Frustrating spins 1/2 on an 11-site fragment of the face-centred cubic lattice

All 11 sites have spin s = 1/2. H = Σ J Sᵢ·Sⱼ over 22 bonds:
J = 2 on 1–2, 2–8, 4–8, 5–6, 6–10, 10–11
J = 1 on 1–3, 3–8, 5–9, 7–8, 7–10, 9–10
J = x on 2–3, 2–6, 2–7, 3–4, 3–7, 6–7, 6–9, 7–9, 8–10, 9–11
As x rises from 0, bound the first point x* at which the ground state's total spin changes.

Bounds are rounded outwards (lower ones down, upper ones up), and the intercepts and slopes of the states' lines are rounded up. Percentages come from the printed bounds.

Write H = A + xB. For x ≤ 0, Lieb–Mattis applies to the sublattices {1,5,8,10} and {2,3,4,6,7,9,11}, of spins 4×1/2 = 2 and 7×1/2 = 7/2, so S = 3/2. Let E be the lowest energy with S = 3/2, and F that of the other 5 sectors. Certified diagonalization (<0.1 s) gives, at x = 0:
S | multiplets | energy ≥ | slope ⟨B⟩ ≤
1/2 | 132 | −7.330 | 0.937
3/2 | 165 | −7.503 | 1.728
5/2 | 110 | −5.629 | 2.001
7/2 | 44 | −3.699 | 1.846
9/2 | 10 | 0.342 | 2.424
The one sector left out has energy ≥ 4.499.

Split B into solvable pieces, with S(…) summing spins:
  S₃·S(2,4,7) ≥ −(1/2)×(3/2 + 1) = −1.25; likewise S₉·S(6,7,11)
  0.5 S(2,6,7)² ≥ 0.5×(1/2)×(3/2) = 0.375
  S₈·S₁₀ ≥ −(1/2)×(1/2 + 1) = −0.75
Subtract the squares' s(s+1) terms, 1.5×0.75 = 1.125. So B ≥ −2×1.25 + 0.375 − 0.75 − 1.125 = −4. By Weyl, F ≥ −7.33 − 4x while E's state at x = 0 gives E ≤ −7.502 + 1.728x, so x* ≥ 0.172/5.728 ≥ 0.0300.

E and F are concave, so they lie above their chords and below their states' lines ⟨A⟩ + x⟨B⟩. The spin holds while one of E's lines is under F's chords, and has changed once one of F's lines is under E's chords. A coarse scan first finds the spin changed at x = 0.5, so start there.
x = 0.5: E ≥ −6.743 with line −7.378 + 1.272x, and F ≥ −7.216 (S = 1/2) with line −6.842 − 0.745x.
  −7.502 + 1.728x minus F's chord is −0.172 at 0 and 0.578 at 0.5, so x* ≥ 0.5×0.172/0.75 ≥ 0.11.
  −6.842 − 0.745x minus E's chord is 0.661 at 0 and −0.4715 at 0.5, so x* ≤ 0.5×0.661/1.1325 ≤ 0.30.
x = 0.2: E ≥ −7.172 with line −7.486 + 1.574x, and F ≥ −7.164 (S = 1/2) with line −7.307 + 0.719x.
  [0, 0.2] is safe: at worst, at 0.2, −7.171 < −7.164.
  −7.486 + 1.574x minus F's chord is −0.0072 at 0.2 and 0.517 at 0.5, so x* ≥ 0.2 + 0.3×0.0072/0.5242 ≥ 0.2041.
  −7.307 + 0.719x minus E's chord is 0.0088 at 0.2 and −0.2045 at 0.5, so x* ≤ 0.2 + 0.3×0.0088/0.2133 ≤ 0.2124.
x = 0.215: E ≥ −7.1484 with line −7.4838 + 1.5608x, and F ≥ −7.1531 (S = 1/2) with line −7.3036 + 0.7009x.
  −7.4838 + 1.5608x minus F's chord is −0.00764 at 0.2 and 0.004872 at 0.215, so x* ≥ 0.2 + 0.015×0.00764/0.012512 ≥ 0.2091.
  −7.3036 + 0.7009x minus E's chord is 0.00858 at 0.2 and −0.0045065 at 0.215, so x* ≤ 0.2 + 0.015×0.00858/0.0130865 ≤ 0.2099.
x = 0.2095: E ≥ −7.157 with line −7.4848 + 1.5656x, and F ≥ −7.1569 (S = 1/2) with line −7.305 + 0.7075x.
  −7.4838 + 1.5608x minus F's chord is −0.00764 at 0.2 and 0.0000876 at 0.2095, so x* ≥ 0.2 + 0.0095×0.00764/0.0077276 ≥ 0.2093.
  −7.305 + 0.7075x minus E's chord is 0.00022125 at 0.2095 and −0.0044875 at 0.215, so x* ≤ 0.2095 + 0.0055×0.00022125/0.00470875 ≤ 0.2098.

So 0.2093 ≤ x* ≤ 0.2098. The width is 0.24% of the lower end, and Weyl's bound reached 14% of that end. To first order in x, S = 1/2 would cross at (−7.33 + 7.503)/(1.728 − 0.937) ≈ 0.219. Classical spins start to cant near 0.143. Further diagonalization finds a ground state with S = 1/2 at x = 0.211, 0.5, 1, 1.5, 2, 3, 5 and 10.